Proving Temple's hypothesis for ¹A₁, ³A₁ and ³B₂ in BeH₃⁵⁺ (triangle with a tail, R = 1.25 bohr)

Two electrons move in the continuum around fixed nuclei: H(1), H(2) and Be form an equilateral triangle of side R, and H(3) is a distance R beyond Be, on the line from the triangle's centre, where R = 1.25. In atomic units Ĥ = h₁ + h₂ + 1/r₁₂, with h = −∇²/2 − 1/r_H(1) − 1/r_H(2) − 4/r_Be − 1/r_H(3). Energies omit the nuclear repulsion, 1/1.25 + 3·4/1.25 + 2·1/2.415 ≈ 11.228. The point group is C2v, with H(1) at (0, 0.63, −0.95), H(2) at (0, −0.63, −0.95), Be at (0, 0, 0.13) and H(3) at (0, 0, 1.38). In each of the sectors ¹A₁ (totally symmetric), ³A₁ and ³B₂ (transforming like y), the levels are E₀ ≤ E₁ ≤ …, with each multiplet counted once. How much repulsion must a bound on E₁ keep for Temple's inequality to bound E₀?

Bounds are rounded outwards (lower ones and ρ down, upper ones up). Gaps and widths come from the printed numbers, and the gaps are rounded up.

For a normalized ψ of K symmetrized correlated Gaussians, λ = ⟨Ĥ⟩ is an upper bound and r = (Ĥ − λ)ψ is the residual. If λ < ρ ≤ E₁, then (Ĥ − E₀)(Ĥ − ρ) ≥ 0, which gives Temple's E₀ ≥ λ − ‖r‖²/(ρ − λ). Even with half its kinetic energy, h is certified to stay above −19.8. So with T the electrons' kinetic energy and any s > 0, Ĥ + c ≥ (T + s)/2 for c = 39.6 + s/2. Dividing the product by Ĥ + c discounts the residual's short wavelengths, and gives the weighted bound E₀ ≥ λ − μ(ρ + c)/(ρ − λ) for a certified μ ≥ 2⟨r|(T + s)⁻¹|r⟩. Both norms are rounded up far enough to cover the rounding of λ.

The states of h below −1.17 are counted by the eigenvalues above 1 of its Birman–Schwinger kernel. Expanding that in 2024 Sturmians, with a bound on the rest, shows that eigenvalue number 31 is at most 0.945, so there are only 30: 13×a₁ + 7×b₂ + 7×b₁ + 3×a₂. Gaussian orbitals |i⟩ approximate those, and 3×b₂ + 6×a₁ + 3×b₁ + a₂ more, marked °, allow for correlation. Bounds on their residuals prove h ≥ Σ eᵢ|i⟩⟨i| − 1.17(1 − P), where P projects on all 43. These are the main ones used below, with their radius about the centre of charge, their mean inverse distance from each kind of centre (which shows where they sit) and their e:

orbital | √⟨r²⟩ | ⟨1/r_H(1)⟩ | ⟨1/r_Be⟩ | ⟨1/r_H(3)⟩ | e
1a₁ | 0.451 | 0.81 | 4.00 | 0.80 | −10.405
2a₁ | 1.15 | 1.21 | 1.10 | 0.62 | −4.813
1b₂ | 1.17 | 0.89 | 1.10 | 0.61 | −4.192
3a₁ | 1.40 | 0.57 | 1.15 | 1.27 | −4.141
2b₂ | 1.7 | 0.86 | 0.74 | 0.60 | −2.772
4a₁ | 1.7 | 0.68 | 0.74 | 0.75 | −2.755
5a₁ | 2.2 | 0.65 | 0.69 | 0.52 | −2.398
3b₂ | 2.4 | 0.48 | 0.61 | 0.46 | −2.143
7a₁ | 2.7 | 0.39 | 0.62 | 0.58 | −2.071
5b₂ | 3.3 | 0.43 | 0.40 | 0.35 | −1.500
11a₁ | 3.8 | 0.38 | 0.40 | 0.33 | −1.391
13a₁ | 4.4 | 0.26 | 0.37 | 0.35 | −1.244
8b₂° | 2.0 | 1.54 | 0.75 | 0.45 | −0.591
9b₂° | 1.8 | 0.70 | 1.14 | 0.78 | −0.433
17a₁° | 1.9 | 0.82 | 1.64 | 0.60 | −0.238
18a₁° | 2.0 | 0.92 | 2.00 | 0.62 | 0.000
19a₁° | 1.1 | 1.25 | 3.06 | 0.83 | 1.229

Without repulsion a configuration has its bare energy, the sum of its e. A state with an electron outside P is only known to lie above −10.405 − 1.17 = −11.575, a ceiling on every bound from these orbitals. Bazley's projection restores part of the repulsion: by Cauchy–Schwarz, 1/r₁₂ is at least the operator that is (Q r₁₂ Q)⁻¹ on a set Q of configurations and 0 elsewhere, so that replacement lowers every level. A bound is set either by an eigenvalue of the matrix inside Q or by something left outside. Q starts from the lowest two configurations. Each later step adds the lowest one outside if that holds the bound down, and otherwise the one that gains most at that step. The first few give a certificate: with their bare energies D on a diagonal and a rounded matrix M ≥ Q r₁₂ Q, completing squares in D + M⁻¹ − x leaves as many negative ones as there are eigenvalues below x. That is done with the exact M⁻¹ and shown rounded, without terms under 0.0005, and rounding M and x can leave it a little below the table's row for the same configurations. The conclusions use each table's last row, and not these short certificates. Each table also shows how far below λ the two bounds on E₀ fall with that ρ, rounded up.

¹A₁ has 19·20/2 (a₁⊗a₁) + 10·11/2 (b₂⊗b₂) + 10·11/2 (b₁⊗b₁) + 4·5/2 (a₂⊗a₂) = 310 configurations. With K = 128 (15 s), λ = −18.4678446, ‖r‖² = 1.22, s = 10, c = 44.6 and μ = 5.85×10⁻⁶.

added to Q | its bare energy | ρ set by | ρ | ρ − λ | Temple gap | weighted gap
nothing |  | 1a₁ 2a₁ | −15.218 | 3.2498446 | 0.376 | 0.0000529
(1a₁)² | −10.405 − 10.405 = −20.810 | 1a₁ 2a₁ | −15.218 | 3.2498446 | 0.376 | 0.0000529
1a₁ 2a₁ | −10.405 − 4.813 = −15.218 | 1a₁ 3a₁ | −14.546 | 3.9218446 | 0.312 | 0.0000449
1a₁ 3a₁ | −10.405 − 4.141 = −14.546 | Q's matrix | −14.340 | 4.1278446 | 0.296 | 0.0000429
1a₁ 5a₁ | −10.405 − 2.398 = −12.803 | Q's matrix | −14.302 | 4.1658446 | 0.293 | 0.0000426
1a₁ 17a₁° | −10.405 − 0.238 = −10.643 | Q's matrix | −14.288 | 4.1798446 | 0.292 | 0.0000425
1a₁ 11a₁ | −10.405 − 1.391 = −11.796 | Q's matrix | −14.270 | 4.1978446 | 0.291 | 0.0000423
all 310 |  | Q's matrix | −14.206 | 4.2618446 | 0.287 | 0.0000418

Dropping the repulsion already gives ρ > λ. For the first three, with x = −14.342:

rows of M | rows of M⁻¹, to four decimals | diagonal of D + M⁻¹ − x
0.548  −0.080  −0.155 | 1.9045  0.1175  0.2210 | −4.5635
−0.080  1.156  0.075 | 0.1175  0.8756  −0.0366 | −0.0004
−0.155  0.075  1.296 | 0.2210  −0.0366  0.8002 | 0.5962

The quadratic form is about −4.564(v₁ − 0.026v₂ − 0.048v₃)² + 0.607(v₃ − 0.051v₂)² + 0.0010v₂². Outside Q nothing is below 1a₁ 4a₁ at −13.160, so E₁ ≥ −14.342, against the table's −14.340.

³A₁ has 19·18/2 (a₁⊗a₁) + 10·9/2 (b₂⊗b₂) + 10·9/2 (b₁⊗b₁) + 4·3/2 (a₂⊗a₂) = 267 configurations. With K = 256 (56 s), λ = −14.306450, ‖r‖² = 0.919, s = 10, c = 44.6 and μ = 9.36×10⁻⁶.

added to Q | its bare energy | ρ set by | ρ | ρ − λ | Temple gap | weighted gap
nothing |  | 1a₁ 3a₁ | −14.546 | −0.239550 | no bound | no bound
1a₁ 2a₁ | −10.405 − 4.813 = −15.218 | Q's matrix | −14.406 | −0.099550 | no bound | no bound
1a₁ 3a₁ | −10.405 − 4.141 = −14.546 | Q's matrix | −13.793 | 0.513450 | 1.79 | 0.000562
1a₁ 7a₁ | −10.405 − 2.071 = −12.476 | Q's matrix | −13.771 | 0.535450 | 1.72 | 0.000539
1a₁ 18a₁° | −10.405 + 0.000 = −10.405 | Q's matrix | −13.763 | 0.543450 | 1.70 | 0.000532
1a₁ 13a₁ | −10.405 − 1.244 = −11.649 | Q's matrix | −13.752 | 0.554450 | 1.66 | 0.000521
1a₁ 19a₁° | −10.405 + 1.229 = −9.176 | Q's matrix | −13.742 | 0.564450 | 1.63 | 0.000512
all 267 |  | Q's matrix | −13.715 | 0.591450 | 1.56 | 0.000489

In this order it takes two configurations to lift ρ above λ. For the first three, with x = −13.772:

rows of M | rows of M⁻¹, to four decimals | diagonal of D + M⁻¹ − x
1.232  −0.055  0.014 | 0.8132  0.0336  0.0002 | −0.6328
−0.055  1.334  −0.351 | 0.0336  0.7797  0.1091 | 0.0057
0.014  −0.351  2.505 | 0.0002  0.1091  0.4145 | 1.7105

The quadratic form is about 1.710(v₃ + 0.064v₂)² − 0.633(v₁ − 0.053v₂)² + 0.0005v₂². Outside Q nothing is below 1a₁ 4a₁ at −13.160, so E₁ ≥ −13.772, against the table's −13.771.

³B₂ has 19·10 (a₁⊗b₂) + 10·4 (b₁⊗a₂) = 230 configurations. With K = 256 (55 s), λ = −13.661581, ‖r‖² = 0.913, s = 10, c = 44.6 and μ = 1.01×10⁻⁵.

added to Q | its bare energy | ρ set by | ρ | ρ − λ | Temple gap | weighted gap
nothing |  | 1a₁ 2b₂ | −13.177 | 0.484581 | 1.89 | 0.000655
1a₁ 1b₂ | −10.405 − 4.192 = −14.597 | 1a₁ 2b₂ | −13.177 | 0.484581 | 1.89 | 0.000655
1a₁ 2b₂ | −10.405 − 2.772 = −13.177 | Q's matrix | −12.557 | 1.104581 | 0.827 | 0.000293
1a₁ 5b₂ | −10.405 − 1.500 = −11.905 | 1a₁ 3b₂ | −12.548 | 1.113581 | 0.820 | 0.000291
1a₁ 3b₂ | −10.405 − 2.143 = −12.548 | Q's matrix | −12.542 | 1.119581 | 0.816 | 0.000290
1a₁ 9b₂° | −10.405 − 0.433 = −10.838 | Q's matrix | −12.527 | 1.134581 | 0.805 | 0.000286
1a₁ 8b₂° | −10.405 − 0.591 = −10.996 | Q's matrix | −12.520 | 1.141581 | 0.800 | 0.000284
all 230 |  | Q's matrix | −12.504 | 1.157581 | 0.789 | 0.000281

Dropping the repulsion already gives ρ > λ. For the first three, with x = −12.543:

rows of M | rows of M⁻¹, to four decimals | diagonal of D + M⁻¹ − x
1.206  −0.117  −0.007 | 0.8353  0.0626  0.0104 | −1.2187
−0.117  1.632  −0.430 | 0.0626  0.6403  0.0876 | 0.0063
−0.007  −0.430  3.148 | 0.0104  0.0876  0.3297 | 0.9677

The quadratic form is about −1.219(v₁ − 0.051v₂ − 0.009v₃)² + 0.968(v₃ + 0.091v₂)² + 0.0015v₂². Outside Q nothing is below 1a₁ 3b₂ at −12.548, so E₁ ≥ −12.548.

Below, E₀ is enclosed by λ and the smallest gap. Separate Ritz calculations bound E₁ from above. The width of E₀'s enclosure is given relative to the ionization energy (the ion's ground energy, from a separate trial function, less this level's upper bound: −10.404 + 18.467 = 8.063 for ¹A₁, −10.404 + 14.306 = 3.902 for ³A₁, −10.404 + 13.661 = 3.257 for ³B₂).

sector | leading configurations of E₀ → E₁ (uncertified) | E₀ | width | E₁ | E₁ − E₀
¹A₁ | (1a₁)² (98%) → 1a₁ 2a₁ (96%) | [−18.4678864, −18.4678446] | 0.00052% | [−14.206, −14.169] | [4.261, 4.299]
³A₁ | 1a₁ 2a₁ (98%) → 1a₁ 3a₁ (98%) | [−14.306939, −14.306450] | 0.013% | [−13.715, −13.701] | [0.591, 0.606]
³B₂ | 1a₁ 1b₂ (97%) → 1a₁ 2b₂ (96%) | [−13.661862, −13.661581] | 0.0086% | [−12.504, −12.488] | [1.157, 1.174]

The second Ritz value of ψ's Gaussians, −14.127 in ¹A₁ and −12.485 in ³B₂, is above E₁ and would be a false ρ. The lowest triplet is ³A₁, as the same methods give ³B₂ ≥ −13.661862, ³B₁ ≥ −13.451 and ³A₂ ≥ −12.130.